Three-index inequalities that P, Q and G leave violated

Example 1: the ethylenechloronium ion, in the valence orbitals of 6-31G

The ethylenechloronium ion (C₂H₄Cl⁺, SMILES C1C[Cl+]1, with its heavy atoms numbered from the left). Its nuclei are fixed at these points, in Å:
C1 0 −0.737 0.818
C2 0 0.737 0.818
Cl 0 0 −0.824
H4 −0.916 −1.274 1.048
H5 0.916 −1.274 1.048
H6 0.916 1.274 1.048
H7 −0.916 1.274 1.048
We keep 18 electrons in 16 localized RHF/6-31G valence orbitals, freeze 14 core electrons and leave out everything beyond the span of the intrinsic atomic orbitals (built on a minimal ANO-RCC basis). Filled in Hartree–Fock: 1 = σ(C1–C2), 2 = σ(C1–C2–Cl), 3 = σ(C1–H4), 4 = σ(C1–H5), 5 = σ(C2–H6), 6 = σ(C2–H7), 7 = s(Cl), 8 = py(Cl), 9 = px(Cl). Empty: 10 = σ*(C1–C2), 11 = σ*(C1–Cl), 12 = σ*(C1–H4), 13 = σ*(C1–H5), 14 = σ*(C2–Cl), 15 = σ*(C2–H6), 16 = σ*(C2–H7).

H is the Hamiltonian in these orbitals, defined by its integrals rounded to doubles, and E₀ is its lowest singlet energy, in this finite basis and not the continuum. Energies are in millihartree, measured from the Hartree–Fock energy, rounded to −537.12255 hartree. Hartree–Fock means the solution that our iterations reach, which need not be the lowest. Bounds are proved, rounding errors included, and other numbers are only computed. The bounds are rounded outwards, and the windows between them come from the printed numbers. A solve can stop short of its optimum, usually by under 0.1 millihartree, so two solves of the same program can differ slightly.

A lower bound L comes from a semidefinite program that writes H − L as a sum of squares, plus terms that vanish at this electron number and spin. The P, Q and G conditions supply the squares O†O in which O is a sum of terms a_p a_q (P), of terms a†_p a†_q (Q), or of terms a†_p a_q and a constant (G). The T2′ condition supplies (C + u)†(C + u) + (C + v)(C + v)†, whose three-body parts cancel. Here C is a sum of cubic terms a†_p a_q a_r, and u and v are sums of single annihilators. The T1 condition supplies C†C + CC† with C a sum of terms a_p a_q a_r. For a singlet, T1 and T2′ each split by the spin of C, into a doublet and a quartet part. The quartet part of T2′ has no u or v, so it is plain T2. The dual program minimizes the energy over one- and two-electron density matrices that give the vanishing terms a zero mean and no allowed square a negative one. No real state need have these relaxed density matrices. A square's mean is a quadratic form in its coefficients, so each condition says that this form's matrix has no negative eigenvalue. To write it, we normal-order the terms with respect to Hartree–Fock, and count distinct products of spin-orbital operators as orthonormal.

An upper bound comes from a trial state, for which we try two or more choices of orbitals and starting point, suggested by a rough solve with the whole T2′ doublet, and keep the most promising. Apart from the bound, we compute the state's second-order perturbation correction, from a random sample of its terms if there are too many to sum.

A selected-CI trial state of about 1.5 million determinants in localized orbitals gives E₀ ≤ −157.5, and second-order perturbation theory would lower its energy by 0.02. P, Q and G give E₀ ≥ −210.1, so the window between the bounds is 52.6 wide.

We show by hand that no state has the relaxed density matrices of P, Q and G. Any C that is cubic in creators and annihilators has {C†, C} = C†C + CC† ≥ 0, and this anticommutator is at most a two-electron operator. To find short C that violate it, we take the terms that weigh most in the lowest eigenvectors of the T1 and T2 matrices, up to 900 for each spin and symmetry, and run a beam search over sums of up to four of them. Here are a few, picked for both violation and variety, with their coefficients rounded to integers. Spin orbitals are written as an orbital's number and a spin, n is a†a, and means are in thousandths. Everything is real, so ⟨{B†, A}⟩ = ⟨{A†, B}⟩.

Inequality 1 is of type T1, on 4 = σ(C1–H5), 11 = σ*(C1–Cl) and 13 = σ*(C1–H5).
Let C = a13↑ a11↑ a4↓.
{C†, C} = 1 − n11↑ − n13↑ − n4↓ + n11↑ n13↑ + n4↓ n11↑ + n4↓ n13↑
operator | trial state | relaxed
n11↑ | 20.40 | 27.00
n13↑ | 10.75 | 15.06
n4↓ | 988.49 | 984.35
n11↑ n13↑ | 0.36 | 6.45
n4↓ n11↑ | 19.09 | 18.20
n4↓ n13↑ | 2.24 | 1.12
At the relaxed density matrices:
⟨{C†, C}⟩ = 1000 − 27.00 − 15.06 − 984.35 + 6.45 + 18.20 + 1.12 = −0.64
That is negative, where the trial state gives 2.05. Imposing T1 on this triple of orbitals, with every choice of spins, raises the lower bound by 0.02.

Inequality 2 is of type T1, on 3 = σ(C1–H4), 10 = σ*(C1–C2), 12 = σ*(C1–H4) and 13 = σ*(C1–H5).
Let A = a12↑ a10↑ a3↑ and B = a13↑ a12↑ a3↑.
{A†, A} = 1 − n3↑ − n10↑ − n12↑ + n3↑ n10↑ + n3↑ n12↑ + n10↑ n12↑
{B†, B} = 1 − n3↑ − n12↑ − n13↑ + n3↑ n12↑ + n3↑ n13↑ + n12↑ n13↑
{A†, B} = a†10↑ a13↑ − n3↑ a†10↑ a13↑ − n12↑ a†10↑ a13↑
operator | trial state | relaxed
n3↑ | 988.49 | 984.35
n10↑ | 14.53 | 19.30
n12↑ | 10.75 | 15.06
n3↑ n10↑ | 13.69 | 11.96
n3↑ n12↑ | 1.27 | 0.53
n10↑ n12↑ | 0.26 | 6.21
a†10↑ a13↑ | 0.10 | −0.10
n3↑ a†10↑ a13↑ | 0.26 | 0.82
n12↑ a†10↑ a13↑ | 0.03 | 0.30
n13↑ | 10.75 | 15.06
n3↑ n13↑ | 10.17 | 8.69
n12↑ n13↑ | 0.18 | 5.66
At the relaxed density matrices:
⟨{A†, A}⟩ = 1000 − 984.35 − 19.30 − 15.06 + 11.96 + 0.53 + 6.21 = −0.01
⟨{B†, B}⟩ = 1000 − 984.35 − 15.06 − 15.06 + 0.53 + 8.69 + 5.66 = 0.41
⟨{A†, B}⟩ = −0.10 − 0.82 − 0.30 = −1.22
Take C = A + B. Then ⟨{C†, C}⟩ = −0.01 + 0.41 − 2·1.22 = −2.04.
That is negative, where the trial state gives 2.70. Imposing T1 on these triples of orbitals, with every choice of spins, raises the lower bound by 0.05.

Inequality 3 is of type T2, on 2 = σ(C1–C2–Cl), 5 = σ(C2–H6), 14 = σ*(C2–Cl) and 15 = σ*(C2–H6).
Let A = a†5↓ a15↑ a5↑ and B = a†2↓ a14↑ a5↑.
{A†, A} = n5↓ + n5↑ n15↑ − n5↑ n5↓ − n5↓ n15↑
{B†, B} = n2↓ + n5↑ n14↑ − n2↓ n5↑ − n2↓ n14↑
{A†, B} = −a†15↑ a†2↓ a5↓ a14↑
operator | trial state | relaxed
n5↓ | 988.49 | 984.35
n5↑ n15↑ | 1.27 | 0.53
n5↑ n5↓ | 985.46 | 983.47
n5↓ n15↑ | 2.24 | 1.13
a†15↑ a†2↓ a5↓ a14↑ | −2.07 | −3.59
n2↓ | 981.91 | 977.38
n5↑ n14↑ | 19.10 | 18.82
n2↓ n5↑ | 971.08 | 966.87
n2↓ n14↑ | 13.80 | 15.24
At the relaxed density matrices:
⟨{A†, A}⟩ = 984.35 + 0.53 − 983.47 − 1.13 = 0.28
⟨{B†, B}⟩ = 977.38 + 18.82 − 966.87 − 15.24 = 14.09
⟨{A†, B}⟩ = 3.59
Take C = 4A − B. Then ⟨{C†, C}⟩ = 16·0.28 + 14.09 − 8·3.59 = −10.15.
That is negative, where the trial state gives 32.53. Imposing T2′ on these triples of orbitals, with every choice of spins and any u and v, raises the lower bound by 0.03.

Inequality 4 is of type T2, on 1 = σ(C1–C2), 2 = σ(C1–C2–Cl), 3 = σ(C1–H4), 4 = σ(C1–H5) and 12 = σ*(C1–H4).
Let A = a†2↑ a12↑ a3↑ and B = a†1↓ a4↓ a12↑.
{A†, A} = n2↑ − n2↑ n3↑ − n2↑ n12↑ + n3↑ n12↑
{B†, B} = n1↓ − n1↓ n12↑ + n4↓ n12↑ − n1↓ n4↓
{A†, B} = −a†3↑ a†1↓ a4↓ a2↑
operator | trial state | relaxed
n2↑ | 981.91 | 977.38
n2↑ n3↑ | 970.73 | 966.85
n2↑ n12↑ | 10.33 | 11.36
n3↑ n12↑ | 1.27 | 0.53
a†3↑ a†1↓ a4↓ a2↑ | −0.19 | −1.61
n1↓ | 985.55 | 980.20
n1↓ n12↑ | 10.11 | 8.29
n4↓ n12↑ | 10.10 | 8.60
n1↓ n4↓ | 974.32 | 971.88
At the relaxed density matrices:
⟨{A†, A}⟩ = 977.38 − 966.85 − 11.36 + 0.53 = −0.30
⟨{B†, B}⟩ = 980.20 − 8.29 + 8.60 − 971.88 = 8.63
⟨{A†, B}⟩ = 1.61
Take C = 4A − B. Then ⟨{C†, C}⟩ = −16·0.30 + 8.63 − 8·1.61 = −9.05.
That is negative, where the trial state gives 43.62. Imposing T2′ on these triples of orbitals, with every choice of spins and any u and v, raises the lower bound by less than 0.01.

Inequality 5 is of type T1, on 1 = σ(C1–C2), 5 = σ(C2–H6), 6 = σ(C2–H7), 14 = σ*(C2–Cl), 15 = σ*(C2–H6) and 16 = σ*(C2–H7).
Let A = a16↑ a6↑ a14↓, B = a15↑ a5↑ a14↓ and D = a6↑ a5↑ a1↓.
{A†, A} = 1 − n6↑ − n16↑ − n14↓ + n6↑ n16↑ + n6↑ n14↓ + n14↓ n16↑
{B†, B} = 1 − n5↑ − n15↑ − n14↓ + n5↑ n15↑ + n5↑ n14↓ + n14↓ n15↑
{D†, D} = 1 − n5↑ − n6↑ − n1↓ + n5↑ n6↑ + n1↓ n5↑ + n1↓ n6↑
{A†, B} = a†6↑ a†16↑ a15↑ a5↑
{A†, D} = −a†16↑ a†14↓ a1↓ a5↑
{B†, D} = a†15↑ a†14↓ a1↓ a6↑
operator | trial state | relaxed
n6↑ | 988.49 | 984.35
n16↑ | 10.75 | 15.06
n14↓ | 20.40 | 27.00
n6↑ n16↑ | 1.27 | 0.53
n6↑ n14↓ | 19.09 | 18.20
n14↓ n16↑ | 1.08 | 7.16
a†6↑ a†16↑ a15↑ a5↑ | −0.24 | −0.05
a†16↑ a†14↓ a1↓ a5↑ | 4.90 | 27.00
n5↑ | 988.49 | 984.35
n15↑ | 10.75 | 15.06
n5↑ n15↑ | 1.27 | 0.53
n5↑ n14↓ | 19.09 | 18.20
n14↓ n15↑ | 1.08 | 7.16
a†15↑ a†14↓ a1↓ a6↑ | 4.90 | 27.00
n1↓ | 985.55 | 980.20
n5↑ n6↑ | 977.21 | 975.69
n1↓ n5↑ | 974.88 | 972.26
n1↓ n6↑ | 974.88 | 972.26
At the relaxed density matrices:
⟨{A†, A}⟩ = 1000 − 984.35 − 15.06 − 27.00 + 0.53 + 18.20 + 7.16 = −0.52
⟨{B†, B}⟩ = 1000 − 984.35 − 15.06 − 27.00 + 0.53 + 18.20 + 7.16 = −0.52
⟨{D†, D}⟩ = 1000 − 984.35 − 984.35 − 980.20 + 975.69 + 972.26 + 972.26 = 971.31
⟨{A†, B}⟩ = −0.05
⟨{A†, D}⟩ = −27.00
⟨{B†, D}⟩ = 27.00
Take C = 15A − 15B + D. Then ⟨{C†, C}⟩ = −225·0.52 − 225·0.52 + 971.31 + 450·0.05 − 30·27.00 − 30·27.00 = −860.19.
That is negative, where the trial state gives 1588.44. Imposing T1 on these triples of orbitals, with every choice of spins, raises the lower bound by 0.33.

Inequality 6 is of type T2, on 1 = σ(C1–C2), 2 = σ(C1–C2–Cl), 10 = σ*(C1–C2), 11 = σ*(C1–Cl) and 14 = σ*(C2–Cl).
Let A = a†1↓ a10↑ a1↑, B = a†2↓ a11↑ a1↑ and D = a†2↓ a14↑ a1↑.
{A†, A} = n1↓ + n1↑ n10↑ − n1↑ n1↓ − n1↓ n10↑
{B†, B} = n2↓ + n1↑ n11↑ − n1↑ n2↓ − n2↓ n11↑
{D†, D} = n2↓ + n1↑ n14↑ − n1↑ n2↓ − n2↓ n14↑
{A†, B} = −a†10↑ a†2↓ a1↓ a11↑
{A†, D} = −a†10↑ a†2↓ a1↓ a14↑
{B†, D} = n1↑ a†11↑ a14↑ − n2↓ a†11↑ a14↑
operator | trial state | relaxed
n1↓ | 985.55 | 980.20
n1↑ n10↑ | 3.01 | 1.18
n1↑ n1↓ | 978.36 | 974.48
n1↓ n10↑ | 6.82 | 5.97
a†10↑ a†2↓ a1↓ a11↑ | −1.97 | −4.25
a†10↑ a†2↓ a1↓ a14↑ | 1.97 | 4.25
n2↓ | 981.91 | 977.38
n1↑ n11↑ | 18.80 | 17.66
n1↑ n2↓ | 969.70 | 964.47
n2↓ n11↑ | 13.80 | 15.24
n1↑ a†11↑ a14↑ | −1.14 | −1.87
n2↓ a†11↑ a14↑ | −1.84 | −3.42
n1↑ n14↑ | 18.80 | 17.66
n2↓ n14↑ | 13.80 | 15.24
At the relaxed density matrices:
⟨{A†, A}⟩ = 980.20 + 1.18 − 974.48 − 5.97 = 0.93
⟨{B†, B}⟩ = 977.38 + 17.66 − 964.47 − 15.24 = 15.33
⟨{D†, D}⟩ = 977.38 + 17.66 − 964.47 − 15.24 = 15.33
⟨{A†, B}⟩ = 4.25
⟨{A†, D}⟩ = −4.25
⟨{B†, D}⟩ = −1.87 + 3.42 = 1.55
Take C = 3A − B + D. Then ⟨{C†, C}⟩ = 9·0.93 + 15.33 + 15.33 − 6·4.25 − 6·4.25 − 2·1.55 = −15.07.
That is negative, where the trial state gives 39.80. Imposing T2′ on these triples of orbitals, with every choice of spins and any u and v, raises the lower bound by 0.08.

Now we try longer operators. For each condition below we find the lowest eigenvector of its whole matrix at the relaxed density matrices of P, Q and G. We rank its cubic terms by their squared coefficient times their diagonal element's height above that eigenvalue. We take the highest, with every choice of spins on the same orbitals, and impose the condition on those alone, with any u and v for T2′. The eigenvalues are those of that smaller matrix, in thousandths. A negative eigenvalue is a violation, and any above −0.05 is shown as 0.

T1 doublet:
cubic terms | lowest eigenvalue | fifth | E₀ ≥ | gain
12 | 0 | 0 | −210.1 | 0.0
43 | −4.9 | −1.7 | −209.2 | 0.9
162 | −9.4 | −6.2 | −204.8 | 5.3
426 | −12.3 | −9.6 | −195.7 | 14.4
1360 (all) | −13.0 | −11.7 | −181.9 | 28.2

T2 quartet:
cubic terms | lowest eigenvalue | fifth | E₀ ≥ | gain
10 | 0 | 0 | −210.1 | 0.0
30 | −4.3 | −0.9 | −207.9 | 2.2
100 | −8.6 | −3.6 | −204.6 | 5.5
300 | −10.4 | −6.3 | −200.4 | 9.7
1920 (all) | −11.4 | −11.0 | −183.2 | 26.9

T2′ doublet:
cubic terms | lowest eigenvalue | fifth | E₀ ≥ | gain
19 | −5.8 | 0 | −209.2 | 0.9
52 | −17.4 | −2.0 | −206.8 | 3.3
169 | −25.6 | −5.1 | −202.2 | 7.9
454 | −30.7 | −12.9 | −186.7 | 23.4
1453 | −34.0 | −20.6 | −172.3 | 37.8
4096 (all) | −34.7 | −29.0 | −158.9 | 51.2

Example 2: the ethylenechloronium ion with its C2–H7 bond stretched to 1.45 Å, in the valence orbitals of 6-31G

The definitions and methods carry over from above, with every symbol now referring to this example.

The ethylenechloronium ion (C₂H₄Cl⁺, SMILES C1C[Cl+]1, with its heavy atoms numbered from the left), with its C2–H7 bond stretched from 1.09 to 1.45 Å. Its nuclei are fixed at these points, in Å:
C1 0.004 −0.752 −0.806
C2 −0.036 0.721 −0.825
Cl −0.002 0.005 0.826
H4 0.932 −1.267 −1.038
H5 −0.899 −1.316 −1.021
H6 −0.968 1.229 −1.053
H7 1.164 1.466 −1.151
We keep 18 electrons in 16 localized RHF/6-31G valence orbitals, freeze 14 core electrons and leave out everything beyond the span of the intrinsic atomic orbitals (built on a minimal ANO-RCC basis). Filled in Hartree–Fock: 1 = σ(C1–C2), 2 = σ(C1–C2–Cl), 3 = σ(C1–H4), 4 = σ(C1–H5), 5 = σ(C2–H6), 6 = σ(C2–H7), 7 = s(Cl), 8 = p(Cl), 9 = p′(Cl). Empty: 10 = σ*(C1–C2), 11 = σ*(C1–Cl), 12 = σ*(C1–H4), 13 = σ*(C1–H5), 14 = σ*(C2–Cl), 15 = σ*(C2–H6), 16 = σ*(C2–H7).

Energies are in millihartree, measured from the Hartree–Fock energy, rounded to −537.06725 hartree.

A selected-CI trial state of about 1 million determinants in localized orbitals gives E₀ ≤ −170.5, and second-order perturbation theory would lower its energy by 0.05. P, Q and G give E₀ ≥ −226.0, so the window between the bounds is 55.5 wide.

Inequality 1 is of type T1, on 5 = σ(C2–H6), 14 = σ*(C2–Cl) and 15 = σ*(C2–H6).
Let C = a15↑ a14↑ a5↑.
{C†, C} = 1 − n5↑ − n14↑ − n15↑ + n5↑ n14↑ + n5↑ n15↑ + n14↑ n15↑
operator | trial state | relaxed
n5↑ | 988.26 | 983.22
n14↑ | 21.18 | 29.27
n15↑ | 10.78 | 15.86
n5↑ n14↑ | 19.74 | 20.05
n5↑ n15↑ | 1.39 | 0.62
n14↑ n15↑ | 0.36 | 6.82
At the relaxed density matrices:
⟨{C†, C}⟩ = 1000 − 983.22 − 29.27 − 15.86 + 20.05 + 0.62 + 6.82 = −0.86
That is negative, where the trial state gives 1.27. Imposing T1 on this triple of orbitals, with every choice of spins, raises the lower bound by 0.03.

Inequality 2 is of type T1, on 5 = σ(C2–H6), 14 = σ*(C2–Cl) and 15 = σ*(C2–H6).
Let C = a15↑ a14↑ a5↓.
{C†, C} = 1 − n14↑ − n15↑ − n5↓ + n14↑ n15↑ + n5↓ n14↑ + n5↓ n15↑
operator | trial state | relaxed
n14↑ | 21.18 | 29.27
n15↑ | 10.78 | 15.86
n5↓ | 988.26 | 983.22
n14↑ n15↑ | 0.36 | 6.82
n5↓ n14↑ | 19.77 | 19.49
n5↓ n15↑ | 2.40 | 1.20
At the relaxed density matrices:
⟨{C†, C}⟩ = 1000 − 29.27 − 15.86 − 983.22 + 6.82 + 19.49 + 1.20 = −0.84
That is negative, where the trial state gives 2.31. Imposing T1 on this triple of orbitals, with every choice of spins, raises the lower bound by 0.03.

Inequality 3 is of type T2, on 1 = σ(C1–C2), 6 = σ(C2–H7), 10 = σ*(C1–C2) and 16 = σ*(C2–H7).
Let A = a†1↑ a16↑ a6↑ and B = a†10↓ a16↓ a16↑.
{A†, A} = n1↑ − n1↑ n6↑ − n1↑ n16↑ + n6↑ n16↑
{B†, B} = n10↓ − n10↓ n16↑ + n16↑ n16↓ − n10↓ n16↓
{A†, B} = −a†6↑ a†10↓ a16↓ a1↑
operator | trial state | relaxed
n1↑ | 985.21 | 979.02
n1↑ n6↑ | 957.86 | 955.70
n1↑ n16↑ | 26.86 | 24.37
n6↑ n16↑ | 2.49 | 1.40
a†6↑ a†10↓ a16↓ a1↑ | 3.56 | 5.74
n10↓ | 14.72 | 20.22
n10↓ n16↑ | 1.32 | 8.51
n16↑ n16↓ | 23.64 | 29.19
n10↓ n16↓ | 0.56 | 7.38
At the relaxed density matrices:
⟨{A†, A}⟩ = 979.02 − 955.70 − 24.37 + 1.40 = 0.35
⟨{B†, B}⟩ = 20.22 − 8.51 + 29.19 − 7.38 = 33.52
⟨{A†, B}⟩ = −5.74
Take C = 5A + B. Then ⟨{C†, C}⟩ = 25·0.35 + 33.52 − 10·5.74 = −15.13.
That is negative, where the trial state gives 75.38. Imposing T2′ on these triples of orbitals, with every choice of spins and any u and v, raises the lower bound by 0.04.

Inequality 4 is of type T2, on 2 = σ(C1–C2–Cl), 6 = σ(C2–H7), 14 = σ*(C2–Cl) and 16 = σ*(C2–H7).
Let A = a†6↓ a16↑ a6↑ and B = a†2↓ a14↑ a6↑.
{A†, A} = n6↓ + n6↑ n16↑ − n6↑ n6↓ − n6↓ n16↑
{B†, B} = n2↓ + n6↑ n14↑ − n2↓ n6↑ − n2↓ n14↑
{A†, B} = −a†16↑ a†2↓ a6↓ a14↑
operator | trial state | relaxed
n6↓ | 972.10 | 967.76
n6↑ n16↑ | 2.49 | 1.40
n6↑ n6↓ | 967.21 | 965.78
n6↓ n16↑ | 4.17 | 2.64
a†16↑ a†2↓ a6↓ a14↑ | −3.48 | −6.05
n2↓ | 981.60 | 976.49
n6↑ n14↑ | 19.26 | 18.72
n2↓ n6↑ | 954.96 | 950.93
n2↓ n14↑ | 14.62 | 16.89
At the relaxed density matrices:
⟨{A†, A}⟩ = 967.76 + 1.40 − 965.78 − 2.64 = 0.74
⟨{B†, B}⟩ = 976.49 + 18.72 − 950.93 − 16.89 = 27.39
⟨{A†, B}⟩ = 6.05
Take C = 4A − B. Then ⟨{C†, C}⟩ = 16·0.74 + 27.39 − 8·6.05 = −9.17.
That is negative, where the trial state gives 54.80. Imposing T2′ on these triples of orbitals, with every choice of spins and any u and v, raises the lower bound by 0.01.

Inequality 5 is of type T1, on 6 = σ(C2–H7), 14 = σ*(C2–Cl) and 16 = σ*(C2–H7).
Let A = a16↑ a6↑ a14↓ and B = a16↑ a14↑ a6↓.
{A†, A} = 1 − n6↑ − n16↑ − n14↓ + n6↑ n16↑ + n6↑ n14↓ + n14↓ n16↑
{B†, B} = 1 − n14↑ − n16↑ − n6↓ + n14↑ n16↑ + n6↓ n14↑ + n6↓ n16↑
{A†, B} = a†6↑ a†14↓ a6↓ a14↑
operator | trial state | relaxed
n6↑ | 972.1 | 967.8
n16↑ | 27.9 | 32.4
n14↓ | 21.2 | 29.3
n6↑ n16↑ | 2.5 | 1.4
n6↑ n14↓ | 19.1 | 17.5
n14↓ n16↑ | 2.1 | 9.8
a†6↑ a†14↓ a6↓ a14↑ | −0.2 | −1.2
n14↑ | 21.2 | 29.3
n6↓ | 972.1 | 967.8
n14↑ n16↑ | 0.8 | 9.0
n6↓ n14↑ | 19.1 | 17.5
n6↓ n16↑ | 4.2 | 2.6
At the relaxed density matrices:
⟨{A†, A}⟩ = 1000 − 967.8 − 32.4 − 29.3 + 1.4 + 17.5 + 9.8 = −0.8
⟨{B†, B}⟩ = 1000 − 29.3 − 32.4 − 967.8 + 9.0 + 17.5 + 2.6 = −0.4
⟨{A†, B}⟩ = −1.2
Take C = A + B. Then ⟨{C†, C}⟩ = −0.8 − 0.4 − 2·1.2 = −3.6.
That is negative, where the trial state gives 5.0. Imposing T1 on these triples of orbitals, with every choice of spins, raises the lower bound by 0.03.

Inequality 6 is of type T1, on 1 = σ(C1–C2), 6 = σ(C2–H7), 10 = σ*(C1–C2), 15 = σ*(C2–H6) and 16 = σ*(C2–H7).
Let A = a16↑ a10↑ a6↑, B = a16↑ a15↑ a6↑ and D = a16↑ a10↑ a1↑.
{A†, A} = 1 − n6↑ − n10↑ − n16↑ + n6↑ n10↑ + n6↑ n16↑ + n10↑ n16↑
{B†, B} = 1 − n6↑ − n15↑ − n16↑ + n6↑ n15↑ + n6↑ n16↑ + n15↑ n16↑
{D†, D} = 1 − n1↑ − n10↑ − n16↑ + n1↑ n10↑ + n1↑ n16↑ + n10↑ n16↑
{A†, B} = −a†10↑ a15↑ + n6↑ a†10↑ a15↑ + n16↑ a†10↑ a15↑
{A†, D} = −a†6↑ a1↑ + n10↑ a†6↑ a1↑ + n16↑ a†6↑ a1↑
{B†, D} = a†6↑ a†15↑ a10↑ a1↑
operator | trial state | relaxed
n6↑ | 972.1 | 967.8
n10↑ | 14.7 | 20.2
n16↑ | 27.9 | 32.4
n6↑ n10↑ | 13.5 | 11.6
n6↑ n16↑ | 2.5 | 1.4
n10↑ n16↑ | 0.6 | 7.4
a†10↑ a15↑ | 0.0 | 0.0
n6↑ a†10↑ a15↑ | −0.2 | −0.8
n16↑ a†10↑ a15↑ | 0.0 | −0.5
a†6↑ a1↑ | 2.1 | 1.6
n10↑ a†6↑ a1↑ | 0.9 | 1.0
n16↑ a†6↑ a1↑ | 1.6 | 2.1
n15↑ | 10.8 | 15.9
n6↑ n15↑ | 9.9 | 8.4
n15↑ n16↑ | 0.4 | 6.5
a†6↑ a†15↑ a10↑ a1↑ | 0.0 | 0.0
n1↑ | 985.2 | 979.0
n1↑ n10↑ | 3.1 | 1.3
n1↑ n16↑ | 26.9 | 24.4
At the relaxed density matrices:
⟨{A†, A}⟩ = 1000 − 967.8 − 20.2 − 32.4 + 11.6 + 1.4 + 7.4 = 0.0
⟨{B†, B}⟩ = 1000 − 967.8 − 15.9 − 32.4 + 8.4 + 1.4 + 6.5 = 0.2
⟨{D†, D}⟩ = 1000 − 979.0 − 20.2 − 32.4 + 1.3 + 24.4 + 7.4 = 1.5
⟨{A†, B}⟩ = 0.0 − 0.8 − 0.5 = −1.3
⟨{A†, D}⟩ = −1.6 + 1.0 + 2.1 = 1.5
⟨{B†, D}⟩ = 0.0
Take C = 2A + B − D. Then ⟨{C†, C}⟩ = 4·0.0 + 0.2 + 1.5 − 4·1.3 − 4·1.5 + 2·0.0 = −9.5.
That is negative, where the trial state gives 10.0. Imposing T1 on these triples of orbitals, with every choice of spins, raises the lower bound by 0.08.

Inequality 7 is of type T2, on 2 = σ(C1–C2–Cl), 5 = σ(C2–H6), 6 = σ(C2–H7), 10 = σ*(C1–C2), 14 = σ*(C2–Cl) and 15 = σ*(C2–H6).
Let A = a†5↓ a15↑ a5↑, B = a†6↓ a15↑ a5↑, D = a†2↓ a14↑ a5↑ and F = a†10↓ a6↑ a5↑.
{A†, A} = n5↓ + n5↑ n15↑ − n5↑ n5↓ − n5↓ n15↑
{B†, B} = n6↓ + n5↑ n15↑ − n5↑ n6↓ − n6↓ n15↑
{D†, D} = n2↓ + n5↑ n14↑ − n2↓ n5↑ − n2↓ n14↑
{F†, F} = n10↓ + n5↑ n6↑ − n5↑ n10↓ − n6↑ n10↓
{A†, B} = a†6↓ a5↓ − n5↑ a†6↓ a5↓ − n15↑ a†6↓ a5↓
{A†, D} = −a†15↑ a†2↓ a5↓ a14↑
{A†, F} = −a†15↑ a†10↓ a5↓ a6↑
{B†, D} = −a†15↑ a†2↓ a6↓ a14↑
{B†, F} = −a†15↑ a†10↓ a6↓ a6↑
{D†, F} = −a†14↑ a†10↓ a2↓ a6↑
operator | trial state | relaxed
n5↓ | 988.26 | 983.22
n5↑ n15↑ | 1.39 | 0.62
n5↑ n5↓ | 984.88 | 982.16
n5↓ n15↑ | 2.40 | 1.20
a†6↓ a5↓ | 1.47 | 0.88
n5↑ a†6↓ a5↓ | 0.97 | 1.44
n15↑ a†6↓ a5↓ | 0.73 | −0.13
a†15↑ a†2↓ a5↓ a14↑ | −2.09 | −3.74
a†15↑ a†10↓ a5↓ a6↑ | −5.03 | −19.23
n6↓ | 972.10 | 967.76
n5↑ n6↓ | 961.69 | 959.55
n6↓ n15↑ | 9.81 | 8.30
a†15↑ a†2↓ a6↓ a14↑ | −0.11 | −0.07
a†15↑ a†10↓ a6↓ a6↑ | −4.31 | −28.36
n2↓ | 981.60 | 976.49
n5↑ n14↑ | 19.74 | 20.05
n2↓ n5↑ | 970.55 | 965.03
n2↓ n14↑ | 14.62 | 16.89
a†14↑ a†10↓ a2↓ a6↑ | 2.45 | 8.80
n10↓ | 14.72 | 20.22
n5↑ n6↑ | 960.81 | 959.45
n5↑ n10↓ | 13.89 | 11.92
n6↑ n10↓ | 13.49 | 10.84
At the relaxed density matrices:
⟨{A†, A}⟩ = 983.22 + 0.62 − 982.16 − 1.20 = 0.48
⟨{B†, B}⟩ = 967.76 + 0.62 − 959.55 − 8.30 = 0.53
⟨{D†, D}⟩ = 976.49 + 20.05 − 965.03 − 16.89 = 14.62
⟨{F†, F}⟩ = 20.22 + 959.45 − 11.92 − 10.84 = 956.91
⟨{A†, B}⟩ = 0.88 − 1.44 + 0.13 = −0.43
⟨{A†, D}⟩ = 3.74
⟨{A†, F}⟩ = 19.23
⟨{B†, D}⟩ = 0.07
⟨{B†, F}⟩ = 28.36
⟨{D†, F}⟩ = −8.80
Take C = 15A + 12B − 4D − F. Then ⟨{C†, C}⟩ = 225·0.48 + 144·0.53 + 16·14.62 + 956.91 − 360·0.43 − 120·3.74 − 30·19.23 − 96·0.07 − 24·28.36 − 8·8.80 = −563.11.
That is negative, where the trial state gives 1408.58. Imposing T2′ on these triples of orbitals, with every choice of spins and any u and v, raises the lower bound by 0.18.

Now we try longer operators.

T1 doublet:
cubic terms | lowest eigenvalue | fifth | E₀ ≥ | gain
13 | −3.3 | 0 | −225.8 | 0.2
44 | −5.4 | −2.0 | −225.1 | 0.9
146 | −10.9 | −7.0 | −221.1 | 4.9
424 | −13.7 | −10.5 | −212.3 | 13.7
1360 (all) | −14.6 | −13.1 | −196.8 | 29.2

T2 quartet:
cubic terms | lowest eigenvalue | fifth | E₀ ≥ | gain
10 | −3.3 | 0 | −225.7 | 0.3
30 | −7.8 | −0.8 | −224.9 | 1.1
100 | −11.5 | −3.5 | −222.7 | 3.3
300 | −13.2 | −6.6 | −218.6 | 7.4
1920 (all) | −14.1 | −11.7 | −198.3 | 27.7

T2′ doublet:
cubic terms | lowest eigenvalue | fifth | E₀ ≥ | gain
15 | −2.7 | 0 | −225.9 | 0.1
54 | −17.4 | −1.3 | −222.6 | 3.4
166 | −26.6 | −6.7 | −215.7 | 10.3
460 | −33.0 | −11.9 | −203.7 | 22.3
1460 | −36.7 | −21.1 | −186.6 | 39.4
4096 (all) | −37.7 | −30.7 | −172.1 | 53.9